The Hartree–Fock weight in HAlO, from energy moments

HAlO is linear, in the order H–Al–O along z. It has Al–H = 1.57 Å and Al–O = 1.60 Å. Ĥ is the Coulomb Hamiltonian of 10 electrons (12 more are frozen) in 9 orbitals: 5σ² 6σ² 7σ² 2π⁴ of Hartree–Fock (RHF) in cc-pVDZ, and the 4 virtual combinations closest to the STO-3G space. Its rounded integrals define a finite-basis problem, not the continuum one. Energies are in mEh, with totals counted from E(RHF) = −317.315 Eh. The Fock levels are 5σ −1162 (85% on O), 6σ −565 (51% on H), 7σ −445 (75% on O), 2π −397 (86% on O), 3π 228 (86% on Al), 8σ 230 (58% on Al) and 9σ 725 (68% on Al). Percentages are uncertified weights of orbitals on atoms and, below, of vectors in excitations i → a of the RHF determinant (only the largest are listed).

ψ is the lowest of 1436 ¹A₁ states (in C₂v), with energy E₀. Bound w = |⟨Φ|ψ⟩|², for the RHF determinant Φ, from its Lanczos coefficients a_k (diagonal) and b_k, which encode its energy moments, and a sharp floor under the second level. Bounds are rounded outwards. Widths are taken from the printed bounds; other table entries, intermediate steps and diagnostics use unrounded values.

As exceptions, (V/D)², the share of the variance and the share of the slack come from the printed numbers.

The second ¹A₁ level (89% 2π → 3π), rounded down, is β = 189. A verified Cholesky factorization of Ĥ − β plus a rank-one term proves that only ψ lies below it (this step needs the whole matrix, and is not timed below). So w is Φ's whole weight below 189. These are the heaviest excitations in ψ, each with the norm V and mean energy D of its part of ĤΦ, and the first-order weight (V/D)² (all uncertified):
excitation | coupling V | energy D | (V/D)² | weight in ψ
2π² → 3π² | 155 | 1179 | 0.017 | 0.020
7σ 2π → 3π 8σ | 136 | 1210 | 0.013 | 0.014
2π → 3π | 0 | – | 0 | 0.0089
6σ² → 8σ² | 80 | 1039 | 0.0059 | 0.0056
7σ 2π → 3π 9σ | 116 | 1571 | 0.0055 | 0.0052

Their V² make up 55% of the variance, b₁² = 337.17². With a₁ = 0, Cantelli's inequality gives w ≥ 189²/(189² + 337.17²) ≈ 0.239. Next, a₂ = 1665.03, so the Ritz values are 832.515 ∓ √(832.515² + 337.17²) = −65.69 and 1730.72. As E₀ is below the first, averaging (Ĥ − 1730.72)² in Φ gives w ≤ (337.17² + 1730.72²)/1796.41² ≈ 0.964 (Gauss). For the other side, the pivots of the Lanczos matrix minus β start from d₁ = −189, with d₂ = 1665.03 − 189 + 337.17²/189 = 2077.5. Closing the chain with a* = β + b₂²/d₂ = 189 + 971.63²/2077.5 = 643.4 makes β an eigenvalue, with the levels −169.1, 189 and 2288.6 (Gauss–Radau) and the lowest eigenvector (1, −0.5015, 0.5998). No spectrum with these moments has less weight below β (Chebyshev–Markov–Stieltjes), so w ≥ 1/(1 + 0.5015² + 0.5998²) ≈ 0.620.

Repeating this for 10 steps (19 ms to find a_k and b_k), the lowest levels also enclose E₀ (Lehmann, Ritz). The last column uses the uncertified w = 0.91968:
k | a_k | b_k | d_k | a* | E₀ ≥ | E₀ ≤ | w ≥ | w ≤ | width/(1 − w)
1 | 0 | 337 | −189 | −412 | −601.5 | 0 | 0.239 | 1 | 9.5
2 | 1665 | 972 | 2078 | 643 | −169.2 | −65.6 | 0.620 | 0.964 | 4.3
3 | 3171 | 1732 | 2528 | 1376 | −110.6 | −78.2 | 0.795 | 0.945 | 1.9
4 | 4399 | 2365 | 3023 | 2040 | −95.3 | −82.2 | 0.862 | 0.936 | 0.92
5 | 5534 | 3089 | 3494 | 2920 | −90.3 | −83.9 | 0.889 | 0.931 | 0.52
6 | 6900 | 3742 | 3980 | 3707 | −88.3 | −84.7 | 0.902 | 0.927 | 0.31
7 | 8127 | 4245 | 4420 | 4266 | −87.4 | −85.2 | 0.908 | 0.925 | 0.21
8 | 8567 | 3392 | 4301 | 2864 | −86.7 | −85.6 | 0.9133 | 0.9225 | 0.11
9 | 6230 | 3037 | 3365 | 2930 | −86.38 | −85.81 | 0.9159 | 0.9213 | 0.067
10 | 6456 | 3211 | 3526 | 3113 | −86.22 | −85.91 | 0.9174 | 0.9206 | 0.040

At k = 3, 83% of the slack is in the lower bound, whose spectrum puts 0.17 at 189. The true second level has no weight, and the heaviest excited levels have 0.021 at 407 (31% 2π → 3π), 0.011 at 897 (23% 6σ² → 8σ²) and 0.0046 at 998 (12% 6σ 7σ 2π → 3π 8σ²), uncertified. Lowering β to 51 or −31 would leave w ≥ 0.541 or 0.128. Knowing E₀ = −86.01 would give Eckart's w ≥ 189/275.01 ≈ 0.687, and Gordon's w ≤ 1/(1 + (86.01/337.17)²) ≈ 0.939, and then [0.872, 0.928] at k = 2, [0.904, 0.924] at k = 3 and [0.9128, 0.9219] at k = 4.

Varying Al–O, with new orbitals each time:
Al–O | b₁ | a₂ | b₂ | β | w ≥ (Cantelli) | w at k = 2 | w later | heaviest excitation
1.40 Å | 331 | 1809 | 1009 | 263 | 0.386 | [0.737, 0.970] | [0.9336, 0.9380] at k = 8 | 1.9% 2π² → 3π²
1.60 Å | 337 | 1665 | 972 | 189 | 0.239 | [0.620, 0.964] | [0.9174, 0.9206] at k = 10 | 2.0% 2π² → 3π²
1.90 Å | 325 | 1371 | 862 | 100 | 0.086 | [0.418, 0.952] | [0.8719, 0.8753] at k = 13 | 3.0% 7σ 2π → 3π 8σ
2.20 Å | 273 | 1121 | 639 | 47 | 0.028 | [0.325, 0.950] | [0.7850, 0.7895] at k = 16 | 6.2% 2π 7σ → 3π 8σ
2.60 Å | 236 | 1190 | 497 | 23 | 0.009 | [0.311, 0.965] | [0.8148, 0.8188] at k = 19 | 7.0% 2π 7σ → 8σ 3π

So w is lower at 2.20 Å than at any other value shown.